A moment bootstrap for the Hubbard model with exchange on the decorated triangular lattice at n = 1

Spin-½ electrons move on an infinite two-dimensional lattice with sites A, B, C and D in each cell. Each cell's bonds, with the far end's cell offset in brackets, are A–B, A–C, A–D, B–A(1,0), C–A(0,1), D–A(1,1). Coordination numbers are 6 for A, and 2 for B, C and D.

  H = Σ_bonds [−t T_ij + J S_i·S_j] + Σ_sites (U/2) q_i²,

with T_ij = Σ_σ (c†_iσ c_jσ + h.c.), q_i = n_i − 1 and S_i the spin at i. Here t = 1, J = −1 and U = 4. There is n = 1 electron per site, and e is the ground-state energy per site. Which families of operators raise the lower bound on e most?

Bounds on e are rounded outwards (lower ones down, upper ones up). Gaps and percentages come from the rounded bounds.

For any operators O_a, the matrix ⟨O_a† O_b⟩ is positive semidefinite. The expectation values (moments) of a ground state averaged over the symmetries of H, particle–hole included, obey this. So the least energy of all symmetric moments that do, and that have the given density, is a lower bound, which a sum of squares certifies. Sites are named by position, so B10 is site B of cell (1,0). The equations of motion
  [c↑(A11), H] = −[c↑(D00) + c↑(B01) + c↑(C10) + c↑(B11) + c↑(C11) + c↑(D11)] + 4(n↓(A11) − ½) c↑(A11) − 0.5([S(D00) + S(B01) + S(C10) + S(B11) + S(C11) + S(D11)]·σ c(A11))↑,
  [c↑(B00), H] = −[c↑(A00) + c↑(A10)] + 4(n↓(B00) − ½) c↑(B00) − 0.5([S(A00) + S(A10)]·σ c(B00))↑
suggest which O to try, with σ the Pauli matrices.

Positive density matrices on single bonds, kept throughout, give e ≥ −1.4693. At that optimum the amplitudes g = ⟨c†_i↑ c_j↑⟩ around site A have Σg² = 6 × 0.4948² ≈ 1.469, above Pauli's limit ⟨n↑⟩(1 − ⟨n↑⟩) = 0.500 × 0.500 ≈ 0.250. Operators are taken from windows: those of radius 0 to 2, counted in bonds, around the sites A00 B00 D00 A10 C10 A11 hold 6, 18 and 27 sites. Taking as O every c_i and c†_i in the largest window gives −0.8212. That optimum has Σg² = 6 × 0.2005² ≈ 0.241. The site is empty, spin up, spin down or doubly occupied with probabilities 0.080, 0.420, 0.420 and 0.080, for which Cauchy–Schwarz allows 0.420(√0.080 + √0.080)² ≈ 0.134, so no state has these moments. Adding b_iσ = (2n_i,−σ − 1)c_iσ gives −0.7129. With windows of radius 0, 1 and 2 this bound is −1.0364, −0.7169 and −0.7129.

Upper bounds come from trial states. Uncorrelated sites, filled at random so as to minimize just the on-site terms, have energy 0. A Hartree–Fock state (local spins up to 0.36, a net spin of 0.25 per site) gives e ≤ −0.4501. Separate strips holding 8/9 of the bonds, in matrix-product states of bond dimension 50, give e ≤ −0.3914. A gap is the distance from a lower bound to −0.4501, relative to the energy 0.4501 gained over the uncorrelated sites.

Each round now tries every remaining family and keeps the best. One-site operators fill the window of radius 2, and the others that of radius 1, which has 18 bonds. Here a pair i, j is a bond; a triple i, j, k is any three connected sites; l is two bonds from i. Adjoints and all spin components are included. The 4-site ρ is the density matrix of the sites A00 B00 C00 D00. A ground state also has ⟨[H, O]⟩ = 0, which is tried for number-conserving O of low degree whose equation needs no new moments. Trials above a size limit were skipped. Each entry is the rise of the rounded lower bound, in percent of the distance 0.2628 from −0.7129 to the upper bound, and 0 stands for anything under 0.05.
family | new moments at first | round 1 | round 2 | round 3 | round 4 | round 5 | round 6
{n_i, n_i², S_i, c†_i c_j} | 150 | 25.2 | 0.7 | 0 | 0 | 0 | 0.2
{c_i c_i, c_i c_j} | 53 | 25.3 | 0.7 | 0 | 0 | 0 | 0.2
q_i c_j | 81 | 7.8 | 2.5 | 0.8 | 0.8 | 1.0 | not tried
S_i c_j | 100 | 42.5 | kept | kept | kept | kept | kept
c†_i c_j c_j | 81 | 8.2 | 2.1 | 1.0 | 1.0 | 1.0 | kept
S_i S_j | 44 | 0 | 0 | 0 | 0 | 0 | 0
q_i q_j | 20 | 0 | 0 | 0 | 0 | 0 | 0
S_i b_j | 100 | 8.8 | 5.7 | kept | kept | kept | kept
c_i c_j c_k | 137 | 0 | 0 | 0 | 0 | 0 | 0
q_i c_l | 213 | 0 | 0.2 | 0.1 | not tried | not tried | not tried
S_i c_l | 279 | 0 | 2.2 | 1.8 | kept | kept | kept
4-site ρ | 244 | 2.4 | 0.6 | 1.0 | 4.7 | kept | kept
⟨[H, O]⟩ = 0 | 0 | no equations | no equations | no equations | 0 | 0 | 0
Once S_i c_l is in, the gain from 4-site ρ grows from 1.0% to 4.7%. Once S_i c_j is in, the gain from S_i c_l grows from 0% to 2.2%. Most of what {c_i c_i, c_i c_j} offered in round 1 is also supplied by S_i c_j. Most of what {n_i, n_i², S_i, c†_i c_j} offered in round 1 is also supplied by S_i c_j.

In the ladder each row adds to those above it. The last columns are some uncertified means at one optimum. Sums and limits use their unrounded values.
added | moments | largest matrix | seconds for this solve alone | lower bound | gap | q_i² on A | q_i² on B, C and D | T_ij | S_i·S_j | Σg² | its Cauchy–Schwarz limit
bonds only | 8 | 4 | <0.1 | −1.4693 | 226% | 0.428 | 0.428 | 1.979 | −0.429 | 1.469 | 0.245
c_i | 15 | 27 | <0.1 | −0.8212 | 82% | 0.159 | 0.159 | 0.802 | −0.042 | 0.241 | 0.134
b_i | 38 | 54 | <0.1 | −0.7129 | 58% | 0.283 | 0.162 | 0.725 | 0.007 | 0.197 | 0.203
S_i c_j | 138 | 90 | 0.1 | −0.6011 | 34% | 0.276 | 0.171 | 0.648 | 0.015 | 0.158 | 0.200
S_i b_j | 310 | 126 | 0.5 | −0.5862 | 30% | 0.338 | 0.183 | 0.687 | −0.001 | 0.177 | 0.224
S_i c_l | 1010 | 228 | 4 | −0.5814 | 29% | 0.349 | 0.181 | 0.689 | −0.004 | 0.178 | 0.227
4-site ρ | 1225 | 228 | 7 | −0.5690 | 26% | 0.352 | 0.182 | 0.689 | −0.011 | 0.178 | 0.228
c†_i c_j c_j | 1481 | 264 | 9 | −0.5663 | 26% | 0.357 | 0.183 | 0.694 | −0.015 | 0.181 | 0.229
{n_i, n_i², S_i, c†_i c_j} | 1598 | 264 | 9 | −0.5657 | 26% | 0.357 | 0.183 | 0.693 | −0.014 | 0.180 | 0.229
A spin with six neighbours has Σ_j S_i·S_j ≥ −2. In the row 'bonds only', site A holds a spin with probability 0.572, which allows −1.144, yet the sum is −2.575. The later rows respect this to 0.01 at that site.

From the bound −0.5657 after round 6, leaving out c_i costs 0.0851; b_i costs 0.0630; S_i c_j costs 0.0616; S_i c_l costs 0.0159; 4-site ρ costs 0.0098; S_i b_j costs 0.0096; c†_i c_j c_j costs 0.0033; {n_i, n_i², S_i, c†_i c_j} costs 0.0006.

The gap 0.1156 of the best bound splits among the terms of H by the difference of their uncertified means:
term | coefficient per site | mean in the bound | in the best trial state | part of the gap
q_i² on A | 0.5 | 0.35654 | 0.48962 | 0.067
q_i² on B, C and D | 1.5 | 0.18325 | 0.24461 | 0.092
T_ij | −1.5 | 0.69349 | 0.79258 | −0.149
S_i·S_j | −1.5 | −0.01426 | −0.08463 | 0.106

Result: −0.5657 ≤ e ≤ −0.4501, a gap of 26%.